Six strictly correlated electrons in a super-Gaussian cloud with a dome-shaped core

In continuous three-dimensional space, six electrons have a density ρ that is the sum of a part ∝ √(1 − r²/4) for r < 2, holding 2, and a part ∝ exp(−r³/125), holding 4. Pairs at distance d repel with w = 1/d. V is the least mean repulsion of any plan, a joint distribution of the 6 positions with density ρ.

Bounds on V are rounded outwards (lower ones down, upper ones up), and percentages come from the printed numbers unless stated otherwise. Each ⟨1/r⟩_k is rounded up.

A simple plan puts electron k in the k-th concentric shell of unit charge, in a random direction. By Newton's theorem it sees the inner ones as central charges, so V ≤ Σ(k − 1)⟨1/r⟩_k ≤ 1·0.627 + 2·0.411 + 3·0.260 + 4·0.202 + 5·0.155 ≤ 3.82.

Upper bounds. The mean number N(r) within r is 1, 2, … at r = 1.37, 1.84, 3.30, 4.42, 5.58. Cut ρ into 2400 thin shells of equal weight, deal them into 400 equally likely configurations, optimize each one's angles and rotate it at random. Placing electrons at N(r) = t, 1 + t, 2 + t, … for 0 < t < 1 gives V ≤ 3.1340, the zigzag t, 2 − t, 2 + t, 4 − t, 4 + t, … gives 3.1045, and annealing the deal gives 3.0956 (5 s).

Lower bounds. Suppose w ≥ g = u(r) + u(r′) + Σ_{l≤L} K_l(r, r′) P_l(cos θ) at all radii and mutual angles θ, where each kernel K_l is positive semidefinite. Summed over all pairs and self-pairs, its term is a sum of squared multipole moments, which average at least those of ρ (zero for l > 0). So V ≥ 5∫ρu + ½∬ρρK₀ − ½Σ∫ρK_l(r, r). A semidefinite program finds g in 18 radial splines, and interval arithmetic checks it everywhere, lowering it slightly where needed. Gaps to the best plan are relative to its repulsion:
L | unknowns | V ≥ | gap | time | g at r = r′ = 3.3
0 | 171 | 2.5743 | 17% | 4 s | 0.151
1 | 342 | 3.0656 | 0.97% | 5 s | 0.210 + 0.075 cos θ
2 | 513 | 3.0854 | 0.33% | 7 s | 0.223 + 0.094 cos θ + 0.020 P₂
3 | 684 | no gain | 0.33% | 10 s | 0.223 + 0.094 cos θ + 0.021 P₂
4 | 855 | 3.0855 | 0.33% | 9 s | 0.223 + 0.094 cos θ + 0.021 P₂
Terms of g under 0.0005 in size are left out.

So 3.0855 ≤ V ≤ 3.0956. What follows is uncertified. In the best plan, multipole fluctuations account for 10% of the unrounded gap (l = 1), 12% (l = 2), 2% (l = 3) and 4% (l = 4). The rest is any other l, w − g on the plan's pairs, and discretization.

The bound's derivative approximates the Kantorovich potential v = δV/δρ; a trap −v would balance the repulsion. The last three columns are averages over the best plan, for an electron at r and for the count within r:
r | N(r) | ρ | v − v(7.2) | r² × outward force | distance to nearest neighbour | count's variance
0.77 | 0.20 | 0.10 | 1.08 | 0.11 | 2.5 | 0.16
1.1 | 0.55 | 0.092 | 1.01 | 0.28 | 2.4 | 0.25
1.4 | 1.06 | 0.080 | 0.940 | 0.49 | 2.5 | 0.33
1.7 | 1.70 | 0.061 | 0.863 | 0.75 | 2.7 | 0.32
2 | 2.25 | 0.0072 | 0.780 | 1.02 | 2.6 | 0.51
2.9 | 2.71 | 0.0063 | 0.569 | 1.83 | 3.3 | 0.21
3.6 | 3.25 | 0.0053 | 0.431 | 2.37 | 3.6 | 0.23
4.2 | 3.79 | 0.0042 | 0.331 | 2.74 | 4.1 | 0.59
4.8 | 4.35 | 0.0032 | 0.245 | 3.07 | 4.7 | 0.28
5.4 | 4.87 | 0.0022 | 0.170 | 3.35 | 5.0 | 0.12
6.2 | 5.41 | 0.0011 | 0.0862 | 3.74 | 5.6 | 0.24
7.2 | 5.80 | 0.00039 | 0 | 4.06 | 6.4 | 0.16

How closely the rounded series for g follow w at r = r′ = 3.3:
θ | w | L = 1 | L = 2 | L = 4
15° | 1.161 | 0.282 | 0.332 | 0.333
30° | 0.585 | 0.275 | 0.317 | 0.318
45° | 0.396 | 0.263 | 0.294 | 0.295
60° | 0.303 | 0.248 | 0.268 | 0.267
75° | 0.249 | 0.229 | 0.239 | 0.239
90° | 0.214 | 0.210 | 0.213 | 0.213
105° | 0.191 | 0.191 | 0.191 | 0.190
120° | 0.175 | 0.173 | 0.174 | 0.173
150° | 0.157 | 0.145 | 0.154 | 0.155
180° | 0.152 | 0.135 | 0.149 | 0.150

Each program's dual is a relaxed pair distribution. In any plan 6 + 2⟨Σ_{i<j} P_l(cos θ)⟩ is a mean square, but these distributions need to keep it nonnegative only for l ≤ L:
l | L = 1 | L = 2 | L = 4 | plan
1 | 0.3 | 0.3 | 0.2 | 0.4
2 | −4 | 1.0 | 1.0 | 1.3
3 | 11 | 6 | 6 | 7
4 | 10 | 12 | 12 | 12
5 | 2.9 | 1.9 | 1.6 | 2.9
6 | 5 | 9 | 9 | 8

Some of the plan's configurations, as radii and angles from the outermost, with their repulsion before rounding:
5.8 at 0°, 5.1 at 95°, 3.5 at 171°, 2.6 at 84°, 2.2 at 78°, 0.61 at 84°: repulsion 3.15
6.3 at 0°, 5.4 at 101°, 3.1 at 93°, 3.0 at 92°, 1.6 at 168°, 0.89 at 21°: repulsion 3.11
6.9 at 0°, 4.3 at 101°, 4.0 at 99°, 2.9 at 90°, 1.3 at 173°, 1.1 at 16°: repulsion 3.09
7.3 at 0°, 4.3 at 104°, 3.6 at 98°, 3.3 at 95°, 1.2 at 9°, 1.1 at 174°: repulsion 3.07
6.1 at 0°, 4.9 at 102°, 4.8 at 101°, 1.8 at 177°, 1.6 at 71°, 1.3 at 59°: repulsion 3.10